An image state outside a metal

The image charge is 1, and its plane lies β = 0.5 behind the wall, so v = 0.25/(z + 0.5). In atomic units H = −½ d²/dz² + V on the continuum z > 0, with a hard wall at 0 and V = −v. Enclose E, the lowest level.

Bounds are rounded outwards (lower ones down, upper ones up), and coefficients so as to lower each tangent and raise the parabola. Gaps and percentages come from the printed numbers.

Near 0, v ≈ 0.5 − z, and far out v ≈ 0.25/z − 0.125/z². Since V ≥ −0.25/z, the Coulomb level with no nodes, n = 1, gives E ≥ −0.25²/(2·1²) = −1/32. V is convex in 1/z, so it lies above its tangent at z = 5, −0.00414 − 0.2067/z. Hence E ≥ −0.00414 − 0.2067²/(2·1²) ≥ −0.02551. V is concave in z², so it lies below the parabola −0.03514 + 0.0001134z² that touches at z = 10. Its frequency is ω = √0.0002268, so E ≤ −0.03514 + 1.5ω ≤ −0.01255.

The positive function ψ = z (z + 0.92)^(0.1564) exp(−0.215z) has
  Hψ/ψ = V − 0.0231125 + 0.045/z + 0.203626/(z + 0.92) + 0.06596952/(z + 0.92)².
Interval arithmetic shows that this exceeds −0.0234 everywhere, so by Barta's theorem E does too.
Some values, each from the unrounded v:
z | z·v | V | tangent | parabola | Hψ/ψ
0.2 | 0.0714 | −0.357 | −1.04 | −0.0351 | 0.0791
0.8 | 0.154 | −0.192 | −0.263 | −0.0351 | −0.0185
2 | 0.200 | −0.100 | −0.107 | −0.0347 | −0.0231
4 | 0.222 | −0.0556 | −0.0558 | −0.0333 | −0.0233
6 | 0.231 | −0.0385 | −0.0386 | −0.0311 | −0.0233
8 | 0.235 | −0.0294 | −0.0300 | −0.0279 | −0.0232
10 | 0.238 | −0.0238 | −0.0248 | −0.0238 | −0.0232
20 | 0.244 | −0.0122 | −0.0145 | 0.0102 | −0.0232
40 | 0.247 | −0.00617 | −0.00931 | 0.146 | −0.0231

Temple's E ≥ ⟨H⟩ − variance/(ρ − ⟨H⟩) needs a floor ρ under all but one level. The tangent at z = 17, with n = 2, gives −0.00041 − 0.236²/(2·2²) ≥ −0.00738. That is used as ρ. The trial φ = z (1 + 0.31z)exp(−0.31z) has Hφ = z (0.14415 − 0.0148955z)exp(−0.31z) + Vφ, so ⟨H⟩ ≈ 0.02059 − 0.04340 = −0.02281, the first term being kinetic, with variance 6.42e-5. Subtracting 6.42e-5/0.0154 gives E ≥ −0.0270.

Lehmann's and Ritz's bounds from z (1 + αz)exp(−αz), with a geometric sequence of α chosen afresh in each row. The moments (uncertified) are Ritz's, and the variance is that of the mixture with the highest Temple bound. Gaps are relative to the binding at the best upper bound.
functions | first α | ratio | ⟨z⟩ | ⟨v⟩ | variance | lower | upper | gap/binding | seconds, given the α
1 | 0.31 | – | 6.91 | 0.0434 | 6.4e-5 | −0.0270 | −0.0228 | 0.18 | 0.007
2 | 0.28 | 3 | 7.38 | 0.0420 | 3.1e-6 | −0.02333 | −0.02312 | 0.0091 | 0.009
3 | 0.28 | 2 | 7.33 | 0.0422 | 1.8e-6 | −0.02323 | −0.02312 | 0.0047 | 0.01
5 | 0.08 | 2 | 7.64 | 0.0415 | 1.5e-6 | −0.023194 | −0.023152 | 0.0018 | 0.01
8 | 0.2 | 1.5 | 7.62 | 0.0414 | 3.6e-8 | −0.02316613 | −0.02316556 | 2.5e-5 | 0.02
12 | 0.2 | 1.3 | 7.62 | 0.0414 | 6.0e-11 | −0.0231658805 | −0.0231658782 | 9.9e-8 | 0.04

So −0.0231658805 ≤ E ≤ −0.0231658782. Half of the variance comes from z < 0.86 with one function, and from z < 20 with 12. Relative to the binding energy, the earlier lower bounds fall short of the best upper one by 35% (Coulomb), 10% (tangent) and 1.0% (Barta). The state is bound by about 630 meV, 0.40 nm above the wall on average.

Some low levels:
level | tangent | parabola | lower | upper
1 | −0.02551 | −0.01255 | −0.023166 | −0.023165
2 | −0.00738 | −0.00249 | −0.006682 | −0.006680
3 | −0.003381 | −0.001023 | −0.003124 | −0.003123
4 | −0.001925 | −0.000552 | −0.001804 | −0.001802
The first two levels' upper bounds give binding energies in the ratio 3.5, against 4 for 1/z.